Two-electron density-matrix bounds for phosgene (COCl₂), (10e, 9o)

The model geometry is planar C2v, with these bond lengths in Å: each C–Cl 1.73; C–O 1.18. Angle: Cl1–C–Cl2 112°. H is the Coulomb Hamiltonian of 10 electrons in the 9 natural orbitals of a ¹A₁ CASSCF/def2-SVP solution, with 19 inner orbitals (8 a₁, 2 a₂, 2 b₁, 7 b₂) kept full. This finite model is defined by its integrals in double precision, and its lower bounds say nothing about the continuum.

Orbitals (C2v labels; main atomic weights):
1 (a₁): on O; O 2s 82%
2 (a₁): σ(C–O); O 2p 62%, C 2s 23%
3 (b₂): σ(C–Cl); Cl 3p 60%, C 2p 37%
4 (a₁): σ(C–Cl); Cl 3p 49%, C 2p 27%
5 (b₁): π(C–O); O 2p 64%, C 2p 34%
6 (b₁): π*(C–O); C 2p 56%, O 2p 34%
7 (a₁): σ*(C–Cl); C 2s 42%, Cl 3p 42%
8 (b₂): σ*(C–Cl); C 2p 47%, Cl 3p 30%, non-valence 10%
9 (a₁): σ*(C–O); C 2p 41%, O 2p 20%, O 2s 15%, non-valence 11%

The determinant Φ with occupations |222220000⟩ lies at −1031.3301 hartree. E is H's lowest singlet eigenvalue, in millihartree (mEh) from there, and −E will be called the correlation energy. How closely does each positivity condition bound E, and what does it forbid?

Energy bounds are rounded outwards (lower ones down, upper ones up). The gaps and percentages that follow come from the printed numbers, and are rounded down where marked ≥.

⟨H⟩ is linear in the one- and two-electron density matrices (the moments), so its minimum under conditions that every state obeys is a lower bound, here certified in interval arithmetic. The minimizing moments are called the optimum. With annihilators a, occupations n = a†a and their total N, ⟨B†B⟩ ≥ 0 for any linear combination B of monomials aa (D), a†a† (Q) or a†a (G). For aaa (T1) or a†aa (T2), the three-electron terms cancel in ⟨B†B + BB†⟩ ≥ 0. The moments are spin-invariant, and obey the sum rules ⟨X(N − 10)⟩ = ⟨XS_z⟩ = 0 for X = 1 or a†a. So the 10 electrons form 15 singlet and 30 triplet pairs, and the 8 holes 10 and 18. The 570 distinct moments fill blocks of these sizes.
operators | A₁ | A₂ | B₁ | B₂
D, Q, spin 0 | 21 | 4 | 10 | 10
D, Q, spin 1 | 12 | 4 | 10 | 10
G, spin 0 | 33 | 8 | 20 | 20
G, spin 1 | 33 | 8 | 20 | 20
T1, spin 1/2 | 80 | 40 | 60 | 60
T1, spin 3/2 | 20 | 20 | 22 | 22
T2, spin 1/2 | 245 | 120 | 182 | 182
T2, spin 3/2 | 100 | 60 | 82 | 82

H couples Φ by V = 184 mEh to a function with occupations |222202000⟩ that lies Δ = 997 above it, so those two alone reach about Δ/2 − √(V² + Δ²/4) = −33. Full CI (1,436 ¹A₁ functions) gives a state Ψ with the leading weights |222220000⟩ 0.937, |222202000⟩ 0.021, |221120110⟩ 0.0078, |212211001⟩ 0.0058, |222020200⟩ 0.0037, |220220020⟩ 0.0033 and occupations 1.998, 1.981, 1.976, 1.974, 1.941, 0.061, 0.029, 0.021, 0.019. Ψ proves E ≤ −118.774 and is numerically exact, so a lower bound's gap to that is its own slack. Among cheaper upper bounds, CISD (78 functions) gives −112.5, CISDT (298 functions) gives −113.4 and CISDTQ (751 functions) gives −118.589.

In the ladder, Pauli caps each spin orbital at one electron. An eigenvalue is the least value of a condition's mean square over B with coefficients of norm 1, and the last column has those below −10⁻⁵ of the next two conditions, at each optimum.
conditions | E ≥ | gap | gap over −E | seconds | eigenvalues
D | −8596 | 8477.226 | 7137% | 0.1 | Q −3.9, G −20
D+Pauli | −6133 | 6014.226 | 5064% | 0.1 | Q −1.0, G −7.0
DQ | −632 | 513.226 | 432% | 0.1 | G −1.5, T1 −0.21
DG | −141.5 | 22.726 | 19% | 0.2 | Q −0.036, T1 −0.030
DQG | −132.71 | 13.936 | 12% | 0.2 | T1 −0.0067, T2 −0.011
DQG+T1 | −123.41 | 4.636 | 3.9% | 0.5 | T2 −0.0022
DQG+T2 | −119.181 | 0.407 | 0.34% | 3.6 | –
DQG+T1+T2 | −119.181 | 0.407 | 0.34% | 4.0 | –

D alone lets orbital 4 [σ(C–Cl)] hold 4.29 electrons, and Pauli closes 29% of the D gap.

The D+Pauli optimum violates Q, for example on orbital 1 [on O]. For B = a†₁↑a†₁↓, B†B = (1−n₁↑)(1−n₁↓) = 1 − n₁↑ − n₁↓ + n₁↑n₁↓ has the mean 0.001 in Ψ, but −0.981 in that optimum. In all, Q closes 91% of the D+Pauli gap. Imposing this inequality alone gives E ≥ −5810, or 5.9% of the gain from Q.

The DQ optimum violates G, for example on orbitals 3 [σ(C–Cl)], 5 [π(C–O)], 6 [π*(C–O)] and 8 [σ*(C–Cl)]. Take B₁ = a†₆↑a₅↑, B₂ = a†₅↓a₆↓ and B₃ = a†₃↑a₈↑.
rounded mean of | Ψ | DQ
B₁†B₁ = n₅↑(1−n₆↑) = n₅↑ − n₅↑n₆↑ | 0.968 | 0.900
B₂†B₂ = (1−n₅↓)n₆↓ = n₆↓ − n₅↓n₆↓ | 0.028 | 0.092
B₃†B₃ = (1−n₃↑)n₈↑ = n₈↑ − n₃↑n₈↑ | 0.008 | 0.089
B₁†B₂ = a†₅↑a₆↑a†₅↓a₆↓ = a†₅↑a†₅↓a₆↓a₆↑ | −0.146 | −0.330
B₁†B₃ = a†₅↑a₆↑a†₃↑a₈↑ = −a†₃↑a†₅↑a₈↑a₆↑ | −0.009 | −0.296
B₂†B₃ = a†₆↓a₅↓a†₃↑a₈↑ = −a†₃↑a†₆↓a₈↑a₅↓ | 0.004 | 0.002
For B = B₁ + 2B₂ + 2B₃, the last column gives ⟨B†B⟩ = 0.900 + 4×0.092 + 4×0.089 − 4×0.330 − 4×0.296 + 8×0.002 = −0.864, against 0.524 in Ψ. In all, G closes 97% of the DQ gap. Imposing this 3×3 block alone gives E ≥ −618, or 2.8% of the gain from G. All of G on these 4 orbitals gives E ≥ −579, or 11% of that gain.

The DG optimum violates Q, for example on orbitals 3 [σ(C–Cl)], 5 [π(C–O)] and 6 [π*(C–O)]. Take B₁ = a†₆↑a†₆↓, B₂ = a†₅↑a†₅↓ and B₃ = a†₃↑a†₃↓.
rounded mean of | Ψ | DG
B₁†B₁ = (1−n₆↑)(1−n₆↓) = 1 − n₆↑ − n₆↓ + n₆↑n₆↓ | 0.963 | 0.960
B₂†B₂ = (1−n₅↑)(1−n₅↓) = 1 − n₅↑ − n₅↓ + n₅↑n₅↓ | 0.023 | 0.028
B₃†B₃ = (1−n₃↑)(1−n₃↓) = 1 − n₃↑ − n₃↓ + n₃↑n₃↓ | 0.006 | 0.006
B₁†B₂ = a₆↓a₆↑a†₅↑a†₅↓ = a†₅↑a†₅↓a₆↓a₆↑ | −0.146 | −0.157
B₁†B₃ = a₆↓a₆↑a†₃↑a†₃↓ = a†₃↑a†₃↓a₆↓a₆↑ | −0.003 | −0.012
B₂†B₃ = a₅↓a₅↑a†₃↑a†₃↓ = a†₃↑a†₃↓a₅↓a₅↑ | 0.001 | −0.016
For B = B₁ + 4B₂ + 4B₃, the last column gives ⟨B†B⟩ = 0.960 + 16×0.028 + 16×0.006 − 8×0.157 − 8×0.012 − 32×0.016 = −0.360, against 0.267 in Ψ. In all, Q closes 39% of the DG gap. Imposing this 3×3 block alone gains next to nothing. All of Q on these 3 orbitals gains next to nothing.

The DQG optimum violates T1, for example on orbitals 3 [σ(C–Cl)] and 7, 8 [σ*(C–Cl)]. Take B₁ = a₈↑a₇↓a₃↑ and B₂ = a₈↑a₇↑a₃↓ (braces are anticommutators).
rounded mean of | Ψ | DQG
{B₁†, B₁} = n₃↑n₇↓n₈↑ + (1−n₃↑)(1−n₇↓)(1−n₈↑) = 1 − n₃↑ − n₇↓ − n₈↑ + n₃↑n₇↓ + n₃↑n₈↑ + n₇↓n₈↑ | 0.0025 | 0.0001
{B₂†, B₂} = n₃↓n₇↑n₈↑ + (1−n₃↓)(1−n₇↑)(1−n₈↑) | 0.0022 | 0.0000
{B₁†, B₂} = [n₈↑ + (1−n₈↑)]a†₃↑a†₇↓a₇↑a₃↓ = a†₃↑a†₇↓a₇↑a₃↓ | 0.0014 | 0.0024
In the last column B₂ has a mean square of about zero, which by Cauchy–Schwarz leaves no room for such a cross term. For B = B₁ − B₂, ⟨B†B + BB†⟩ = 0.0001 + 0.0000 − 2×0.0024 = −0.0047, against 0.0019 in Ψ. In all, T1 closes 67% of the DQG gap. Imposing this 2×2 block alone gives E ≥ −132.59, or 1.3% of the gain from T1. All of T1 on these 3 orbitals gives E ≥ −132.51, or 2.2% of that gain.

The DQG optimum violates T2, for example on orbitals 2 [σ(C–O)], 3, 4 [σ(C–Cl)], 5 [π(C–O)] and 7, 8 [σ*(C–Cl)]. Take B₁ = a†₅↓a₇↑a₃↑, B₂ = a†₅↓a₈↑a₄↑ and B₃ = a†₅↓a₈↑a₂↑.
rounded mean of | Ψ | DQG
{B₁†, B₁} = n₃↑(1−n₅↓)n₇↑ + (1−n₃↑)n₅↓(1−n₇↑) = n₅↓ − n₃↑n₅↓ + n₃↑n₇↑ − n₅↓n₇↑ | 0.0087 | 0.0102
{B₂†, B₂} = n₄↑(1−n₅↓)n₈↑ + (1−n₄↑)n₅↓(1−n₈↑) | 0.0099 | 0.0075
{B₃†, B₃} = n₂↑(1−n₅↓)n₈↑ + (1−n₂↑)n₅↓(1−n₈↑) | 0.0060 | 0.0009
{B₁†, B₂} = [(1−n₅↓) + n₅↓]a†₃↑a†₇↑a₈↑a₄↑ = a†₃↑a†₇↑a₈↑a₄↑ | −0.0071 | −0.0077
{B₁†, B₃} = [(1−n₅↓) + n₅↓]a†₃↑a†₇↑a₈↑a₂↑ = a†₃↑a†₇↑a₈↑a₂↑ | 0.0033 | 0.0025
{B₂†, B₃} = [(1−n₅↓)n₈↑ − n₅↓(1−n₈↑)]a†₄↑a₂↑ = −(n₅↓ − n₈↑)a†₄↑a₂↑ | 0.0000 | 0.0016
For B = B₁ + B₂ − B₃, the last column gives ⟨B†B + BB†⟩ = 0.0102 + 0.0075 + 0.0009 − 2×0.0077 − 2×0.0025 − 2×0.0016 = −0.0050, against 0.0038 in Ψ. In all, T2 closes 97% of the DQG gap. Imposing this 3×3 block alone gives E ≥ −132.59, or 0.9% of the gain from T2. All of T2 on these 6 orbitals gives E ≥ −130.36, or 17% of that gain.

The DQG+T1 optimum violates T2, for example on orbitals 1 [on O] and 6 [π*(C–O)]. For B = a†₁↓a₆↑a₁↑, {B†, B} = n₁↑(1−n₁↓)n₆↑ + (1−n₁↑)n₁↓(1−n₆↑) = n₁↓ − n₁↑n₁↓ + n₁↑n₆↑ − n₁↓n₆↑ has the mean 0.00019 in Ψ, but −0.00010 in that optimum. In all, T2 closes 91% of the DQG+T1 gap. Imposing this inequality alone gives E ≥ −123.39, or 0.5% of the gain from T2. All of T2 on these 2 orbitals gives E ≥ −123.39, or 0.5% of that gain.

The optima's moments, here and above, are uncertified. In this selection, n with no arrow counts both spins, and S is an orbital's spin.
rounded mean of | Ψ | DQG+T1+T2 | DQG+T1 | DQG | DQ
n₁ | 1.998 | 1.998 | 1.997 | 1.997 | 1.961
n₂ | 1.981 | 1.980 | 1.979 | 1.976 | 1.820
n₃ | 1.976 | 1.976 | 1.974 | 1.973 | 1.822
n₄ | 1.974 | 1.974 | 1.972 | 1.970 | 1.823
n₅ | 1.941 | 1.941 | 1.938 | 1.932 | 1.815
n₆ | 0.061 | 0.061 | 0.064 | 0.070 | 0.200
n₇ | 0.029 | 0.030 | 0.033 | 0.033 | 0.196
n₈ | 0.021 | 0.021 | 0.022 | 0.026 | 0.179
n₉ | 0.019 | 0.019 | 0.020 | 0.022 | 0.182
a†₆↑a†₆↓a₅↓a₅↑ | −0.146 | −0.146 | −0.147 | −0.151 | −0.330
a†₇↑a†₇↓a₄↓a₄↑ | −0.062 | −0.062 | −0.064 | −0.061 | −0.123
a†₈↑a†₈↓a₃↓a₃↑ | −0.059 | −0.059 | −0.059 | −0.067 | −0.300
S₅·S₆ | −0.008 | −0.007 | −0.008 | −0.006 | −0.003
S₇·S₈ | −0.005 | −0.006 | −0.005 | −0.005 | 0.029

So −119.181 ≤ E ≤ −118.774. CISD provably holds at least 112.5/132.71 ≥ 84.7% of the correlation energy by DQG, and 112.5/119.181 ≥ 94.3% by DQG+T1+T2.